An image state above a dielectric film in a pressing field

A film of thickness d = 5 and permittivity 11/9 lies on a metal, so v = 0.025/z + 0.2475Σ (−0.1)ⁿ⁻¹/(z + 5n) over n ≥ 1. In atomic units H = −½ d²/dz² + V on the continuum z > 0, with a hard wall at 0 and V = −v + 0.0002z. Enclose E, the second level.

Bounds are rounded outwards (lower ones down, upper ones up), and coefficients so as to raise the parabola. Gaps and percentages come from the printed numbers.

Near 0, v ≈ 0.025/z + 0.04718, and far out v ≈ 0.25/z − (45/44)/z². Since V ≥ −0.25/z, the Coulomb level with one node, n = 2, gives E ≥ −0.25²/(2·2²) = −1/128. V is concave in z², so it lies below the parabola −0.006804 + 0.000006129z² that touches at z = 32. Its frequency is ω = √0.000012258, so E ≤ −0.006804 + 3.5ω ≤ 0.00545.

Some values, each from the unrounded v:
z | z·v | V | parabola
0.8 | 0.0574 | −0.0716 | −0.00680
3 | 0.112 | −0.0369 | −0.00675
7 | 0.160 | −0.0214 | −0.00650
10 | 0.179 | −0.0159 | −0.00619
20 | 0.208 | −0.00639 | −0.00435
30 | 0.220 | −0.00134 | −0.00129
40 | 0.227 | 0.00233 | 0.00300
70 | 0.236 | 0.0106 | 0.0232
100 | 0.240 | 0.0176 | 0.0545

Temple's E ≥ ⟨H⟩ − variance/(ρ − ⟨H⟩) needs a floor ρ under all but two levels. Counting nodes in a staircase below V gives ρ = 0.00769.

Lehmann's and Ritz's bounds from z (1 + (α − 0.025)z)exp(−αz), with a geometric sequence of α chosen afresh in each row. The moments (uncertified) are Ritz's, and the variance is that of the mixture with the highest Temple bound. Gaps are relative to the last ⟨v⟩.
functions | first α | ratio | ⟨z⟩ | ⟨v⟩ | variance | lower | upper | gap/⟨v⟩ | seconds, given the α
2 | 0.12 | 1.2 | 29.3 | 0.00982 | 1.5e-6 | 0.00175 | 0.00203 | 0.027 | 0.02
3 | 0.089 | 1.2 | 28.1 | 0.0100 | 1.3e-6 | 0.001860 | 0.001934 | 0.0073 | 0.02
4 | 0.1 | 1.2 | 27.5 | 0.0102 | 4.2e-7 | 0.001877 | 0.001896 | 0.0019 | 0.02
6 | 0.09 | 1.2 | 27.2 | 0.0102 | 2.0e-8 | 0.00188303 | 0.00188369 | 6.5e-5 | 0.03
9 | 0.08 | 1.2 | 27.2 | 0.0102 | 1.2e-10 | 0.001883432 | 0.001883448 | 1.6e-6 | 0.04
13 | 0.09 | 1.2 | 27.2 | 0.0102 | 7.3e-12 | 0.0018834426 | 0.0018834438 | 1.2e-7 | 0.06

So 0.0018834426 ≤ E ≤ 0.0018834438. Half of the variance comes from z < 27 with two functions, and from z < 43 with 13. Relative to ⟨v⟩, the earlier lower bound falls short of the best upper one by 95.1% (Coulomb).

Some low levels:
level | parabola | lower | upper
1 | −0.00542 | −0.009053 | −0.009052
2 | 0.00545 | 0.001883 | 0.001884
3 | 0.011356 | 0.007881 | 0.007882
4 | 0.015912 | 0.012438 | 0.012441